The order of 2 forms of AlFH⁻, by two-sided energy bounds

A. HAlF⁻ lies in the yz plane, with z pointing from Al to F and H on the +y side. It has Al–H = 1.74 Å, Al–F = 1.74 Å and ∠HAlF = 99°. Its state is the lowest ¹A′ in Cs, from 6a′² 7a′² 8a′² 2a″² 9a′² 10a′².
B. HAlF⁻ lies in the yz plane, with z pointing from Al to F and H on the +y side. It has Al–H = 1.64 Å, Al–F = 1.73 Å and ∠HAlF = 117°. Its state is the lowest ³A″ in Cs, from 6a′² 7a′² 8a′² 2a″² 9a′² 10a′¹ 3a″¹.

At each geometry Ĥ is the Coulomb Hamiltonian of 12 electrons (12 more are frozen) in 9 orbitals: the highest occupied orbitals of restricted Hartree–Fock in aug-cc-pVDZ, and the virtual combinations that complete the STO-3G space by largest overlap. Its rounded integrals define a finite-basis problem, not the continuum one. Bound the energy differences, in mEh, from k Lanczos steps on each Hartree–Fock (HF) determinant. Bounds are rounded outwards. Widths are taken from the printed bounds; other table entries, intermediate steps and diagnostics use unrounded values.

As exceptions, Ritz differences, bounds on differences and percentages based on them come from bounds that are already rounded. The percentage after “at least” is rounded down.

Count each spectrum from its own HF energy (−342.000 Eh for A), so that the first Lanczos element is a₁ = 0. Later diagonal elements are a_k, and off-diagonal ones b_k. β is the second level rounded down, proved by an untimed Cholesky factorization of the whole matrix with its lowest state lifted. Percentages are the largest uncertified weights of excitations.
form | HF energy | states | second level | β | largest part of b₁² | b₁ | a₂ | b₂
A | 0 | 1316 | 77% 10a′ → 11a′ | 418 | 12% 9a′² → 12a′² | 182.76 | 1699.71 | 909.37
B | 15.69055 | 1722 | 87% 9a′ → 10a′ | 224 | 16% 9a′² → 12a′² | 161.48 | 1772.16 | 850.27

The lowest Ritz value U is an upper bound, and Temple's U − σ²/(β − U) a lower one. Lehmann's, the best from the same moments, is the lowest level after adding the diagonal element that makes β an eigenvalue. Take k = 2. For A, U = 1699.71/2 − √(1699.71²/4 + 182.76²) ≈ −19.43, with the residual σ = 909.37×19.43/√(182.76² + 19.43²) = 96.14, so Temple gives −19.43 − 96.14²/437.43 ≈ −40.6. Lehmann's extra element is 418 + 909.37²/(1699.71 − 418 + 182.76²/418) = 1025.3, which gives −35.0. For B, U = 1772.16/2 − √(1772.16²/4 + 161.48²) ≈ −14.59, with the residual σ = 850.27×14.59/√(161.48² + 14.59²) = 76.51, so Temple gives −14.59 − 76.51²/238.59 ≈ −39.2. Lehmann's extra element is 224 + 850.27²/(1772.16 − 224 + 161.48²/224) = 658.3, which gives −34.3.

To enclose the difference between B and A (uncertified, 22.71), start from that of the HF energies, add a bound on the first one's correlation energy, and subtract the opposite bound on the second's. The correlation energies shown use Lehmann's bound:
k | ms | correlation, A | correlation, B | Ritz difference (no bound) | Temple | Lehmann | width/difference
1 | 3 | [−80.0, 0] | [−116.5, 0] | 15.7 | [−100.9, 95.7] | [−100.9, 95.7] | 8.7
2 | 6 | [−35.0, −19.4] | [−34.3, −14.5] | 20.6 | [−4.2, 41.8] | [0.7, 36.2] | 1.6
3 | 9 | [−27.6, −23.2] | [−21.4, −17.0] | 21.89 | [15.9, 29.0] | [17.4, 26.3] | 0.39
4 | 13 | [−26.0, −24.1] | [−19.2, −17.5] | 22.29 | [19.4, 26.0] | [20.5, 24.2] | 0.16
6 | 19 | [−25.16, −24.77] | [−18.13, −17.80] | 22.66 | [21.98, 23.69] | [22.33, 23.06] | 0.032
8 | 25 | [−24.987, −24.899] | [−17.971, −17.872] | 22.72 | [22.401, 22.957] | [22.618, 22.806] | 0.0083
10 | 31 | [−24.951, −24.931] | [−17.936, −17.902] | 22.72 | [22.594, 22.771] | [22.685, 22.740] | 0.0024

Against the uncertified −24.94 and −17.92, the printed upper bounds at k = 4 are off by 0.84 and 0.42, which cancel to 0.42 in their difference. In the enclosure they add, along with Lehmann's 1.06 and 1.28, to 3.6 before its own rounding. The first row to prove that B lies above A is k = 2. Correlation within this space raises the difference by at least 44%.

form | largest weights (uncertified) | correlation, k = 10 | above A | kJ/mol | CCSD(T), kJ/mol
A | 98% RHF | [−24.951, −24.931] | 0 | 0 | 0
B | 98% ROHF | [−17.936, −17.902] | [22.685, 22.740] | [59.55, 59.71] | 103.2

No other symmetry of the same spin in this space falls below these bounds. The last column, uncertified, correlates the valence electrons in all of aug-cc-pVDZ. It puts B 73% above the middle of its interval, an effect of the small space that the bounds do not cover.